Do the charges −1, −1.1 and 1 bind at masses 1, 2/3 and 1/4?

In the 3D continuum (ħ = 1), three particles with masses 1, 2/3 and 1/4 and charges −1, −1.1 and 1 have
H = p₁²/2 + 3p₂²/4 + 2p₃² + 1.1/r₁₂ − 1/r₁₃ − 1.1/r₂₃.
E is the bottom of the spectrum at zero total momentum.

Final and intermediate bounds are rounded outwards (lower ones down, upper ones up), with their coefficients rounded in the safe direction. Percentages come from the printed numbers.

1. The threshold. The atom 13 has reduced mass 0.2 and energy −0.1 and the atom 23 has reduced mass 2/11 and energy −0.11, so binding means E < −0.11. Far away, particle 1 feels 1/(10r), so any binding has to come from short distances.

2. One exponential. Any state's mean energy bounds E from above. Put r₁₂ = x + y, r₁₃ = x + z, r₂₃ = y + z, with volume r₁₂r₁₃r₂₃ dx dy dz. For the weight exp(−αx − βy − γz), let Π = αβγ. In units of 1/Π³, the overlap (the integral of 1) is 2(α + β + γ)(αβ + αγ + βγ) − 4Π, and the integral of 1/r₁₂ is 2α²β² + (α + β + γ)Π. By parts, ψ = e^(−F) has ⟨p²⟩ = ⟨∇²F⟩/2. Between two exponentials with exponents a, b and a′, b′ at a particle, its p² gives (a + b)(a′ + b′) − (ab′ + a′b)(1 − cos θ), with θ the angle there, and the integral of 1 − cos θ₁ is 4α²(β + γ). Take ψ = exp(−r₁₃/2 − 13r₂₃/2).
ψ² has (α, β, γ) = (1, 13, 14), Π = 182 and overlap 2·28·209 − 4·182 = 10976. 1/r₁₂ gives 2·13² + 5096 = 5434, 1/r₁₃ gives 2·14² + 5096 = 5488 and 1/r₂₃ gives 2·182² + 5096 = 71344.
Then p₁² gives (1/2)·5488 = 2744, p₂² gives (13/2)·71344 = 463736 and p₃² gives (1/2)·5488 + (13/2)·71344 = 466480. The kinetic energy is (1/2)·2744 + (3/4)·463736 + 2·466480 = 1282134 and the net attraction is −1.1·5434 + 5488 + 1.1·71344 = 77989.
Multiplying the exponents by λ gives ⟨H⟩ ≤ 116.813λ² − 7.10541λ. At λ ≈ 0.03041, E ≤ −7.10541²/(4·116.813) ≤ −0.10805. That is 1.8% above −0.11.

3. Two exponentials. Take ψ = φ + χ, with φ = exp(−r₁₂ − 15r₂₃) and χ = exp(−2r₁₂ − 13r₁₃ − 3r₂₃).
φ² has (α, β, γ) = (2, 32, 30), Π = 1920 and overlap 2·64·1084 − 4·1920 = 131072. 1/r₁₂ gives 2·64² + 122880 = 131072, 1/r₁₃ gives 2·60² + 122880 = 130080 and 1/r₂₃ gives 2·960² + 122880 = 1966080.
Then p₁² gives 131072, p₂² gives 131072 + 15·1966080 = 29622272 and p₃² gives 15·1966080 = 29491200. The kinetic energy is (1/2)·131072 + (3/4)·29622272 + 2·29491200 = 81264640 and the net attraction is −1.1·131072 + 130080 + 1.1·1966080 = 2148588.8.
φχ has (α, β, γ) = (16, 21, 31), Π = 10416 and overlap 2·68·1483 − 4·10416 = 160024. 1/r₁₂ gives 2·336² + 708288 = 934080, 1/r₁₃ gives 2·496² + 708288 = 1200320 and 1/r₂₃ gives 2·651² + 708288 = 1555890. The three 1 − cos θ give 53248, 82908 and 142228.
Then p₁² gives 15·160024 − 13·53248 = 1708136, p₂² gives 80·160024 − 33·82908 = 10065956 and p₃² gives 240·160024 − 195·142228 = 10671300. The kinetic energy is (1/2)·1708136 + (3/4)·10065956 + 2·10671300 = 29746135 and the net attraction is −1.1·934080 + 1200320 + 1.1·1555890 = 1884311.
χ² has (α, β, γ) = (30, 10, 32), Π = 9600 and overlap 2·72·1580 − 4·9600 = 189120. 1/r₁₂ gives 2·300² + 691200 = 871200, 1/r₁₃ gives 2·960² + 691200 = 2534400 and 1/r₂₃ gives 2·320² + 691200 = 896000.
Then p₁² gives 2·871200 + 13·2534400 = 34689600, p₂² gives 2·871200 + 3·896000 = 4430400 and p₃² gives 13·2534400 + 3·896000 = 35635200. The kinetic energy is (1/2)·34689600 + (3/4)·4430400 + 2·35635200 = 91938000 and the net attraction is −1.1·871200 + 2534400 + 1.1·896000 = 2561680.
Relative to φ², the other two have the weights 2·(40/217)³ ≈ 0.01252653 and (1/5)³ = 0.008. The sums are about 134589.5 for the norm, 82372760 for the kinetic energy and 2192686 for the attraction.
Multiplying the exponents by λ gives ⟨H⟩ ≤ 612.030λ² − 16.2916λ. At λ ≈ 0.01331, E ≤ −16.2916²/(4·612.030) ≤ −0.10841.

Result: E ≤ −0.11, the threshold itself. The trial states reach only −0.10841, so they fail to prove binding. Their failure doesn't prove its absence.

Second case. Three particles with masses 1, 2/3 and 1/4 and charges −1, −1.2 and 1 have
H = p₁²/2 + 3p₂²/4 + 2p₃² + 1.2/r₁₂ − 1/r₁₃ − 1.2/r₂₃.

1. The threshold. The atom 13 has reduced mass 0.2 and energy −0.1 and the atom 23 has reduced mass 2/11 and energy −36/275, so binding means E < −36/275 ≈ −0.13091. Far away, particle 1 feels 1/(5r), so any binding has to come from short distances.

2. One exponential. Take ψ = exp(−r₁₃/2 − 13r₂₃/2).
ψ² has (α, β, γ) = (1, 13, 14), Π = 182 and overlap 2·28·209 − 4·182 = 10976. 1/r₁₂ gives 2·13² + 5096 = 5434, 1/r₁₃ gives 2·14² + 5096 = 5488 and 1/r₂₃ gives 2·182² + 5096 = 71344.
Then p₁² gives (1/2)·5488 = 2744, p₂² gives (13/2)·71344 = 463736 and p₃² gives (1/2)·5488 + (13/2)·71344 = 466480. The kinetic energy is (1/2)·2744 + (3/4)·463736 + 2·466480 = 1282134 and the net attraction is −1.2·5434 + 5488 + 1.2·71344 = 84580.
Multiplying the exponents by λ gives ⟨H⟩ ≤ 116.813λ² − 7.70590λ. At λ ≈ 0.03298, E ≤ −7.70590²/(4·116.813) ≤ −0.12708. That is 2.9% above −36/275.

3. Two exponentials. Take ψ = φ + 0.9χ, with φ = exp(−r₁₂ − 15r₂₃) and χ = exp(−r₁₃ − 15r₂₃).
φ² has (α, β, γ) = (2, 32, 30), Π = 1920 and overlap 2·64·1084 − 4·1920 = 131072. 1/r₁₂ gives 2·64² + 122880 = 131072, 1/r₁₃ gives 2·60² + 122880 = 130080 and 1/r₂₃ gives 2·960² + 122880 = 1966080.
Then p₁² gives 131072, p₂² gives 131072 + 15·1966080 = 29622272 and p₃² gives 15·1966080 = 29491200. The kinetic energy is (1/2)·131072 + (3/4)·29622272 + 2·29491200 = 81264640 and the net attraction is −1.2·131072 + 130080 + 1.2·1966080 = 2332089.6.
φχ has (α, β, γ) = (2, 31, 31), Π = 1922 and overlap 2·64·1085 − 4·1922 = 131192. 1/r₁₂ gives 2·62² + 123008 = 130696, 1/r₁₃ gives 2·62² + 123008 = 130696 and 1/r₂₃ gives 2·961² + 123008 = 1970050. The three 1 − cos θ give 992, 126852 and 126852.
Then p₁² gives 131192 − 992 = 130200, p₂² gives 240·131192 − 15·126852 = 29583300 and p₃² gives 240·131192 − 15·126852 = 29583300. The kinetic energy is (1/2)·130200 + (3/4)·29583300 + 2·29583300 = 81419175 and the net attraction is −1.2·130696 + 130696 + 1.2·1970050 = 2337920.8.
χ² has (α, β, γ) = (2, 30, 32), Π = 1920 and overlap 2·64·1084 − 4·1920 = 131072. 1/r₁₂ gives 2·60² + 122880 = 130080, 1/r₁₃ gives 2·64² + 122880 = 131072 and 1/r₂₃ gives 2·960² + 122880 = 1966080.
Then p₁² gives 131072, p₂² gives 15·1966080 = 29491200 and p₃² gives 131072 + 15·1966080 = 29622272. The kinetic energy is (1/2)·131072 + (3/4)·29491200 + 2·29622272 = 81428480 and the net attraction is −1.2·130080 + 131072 + 1.2·1966080 = 2334272.
Relative to φ², the other two have the weights 1.8·(960/961)³ ≈ 1.7943867 and 0.81·1³ = 0.81. The sums are about 472649 for the norm, 293319000 for the kinetic energy and 8417980 for the attraction.
Multiplying the exponents by λ gives ⟨H⟩ ≤ 620.586λ² − 17.8102λ. At λ ≈ 0.01435, E ≤ −17.8102²/(4·620.586) ≤ −0.12778.

Result: E ≤ −36/275, the threshold itself. The trial states reach only −0.12778, so they fail to prove binding. Their failure doesn't prove its absence.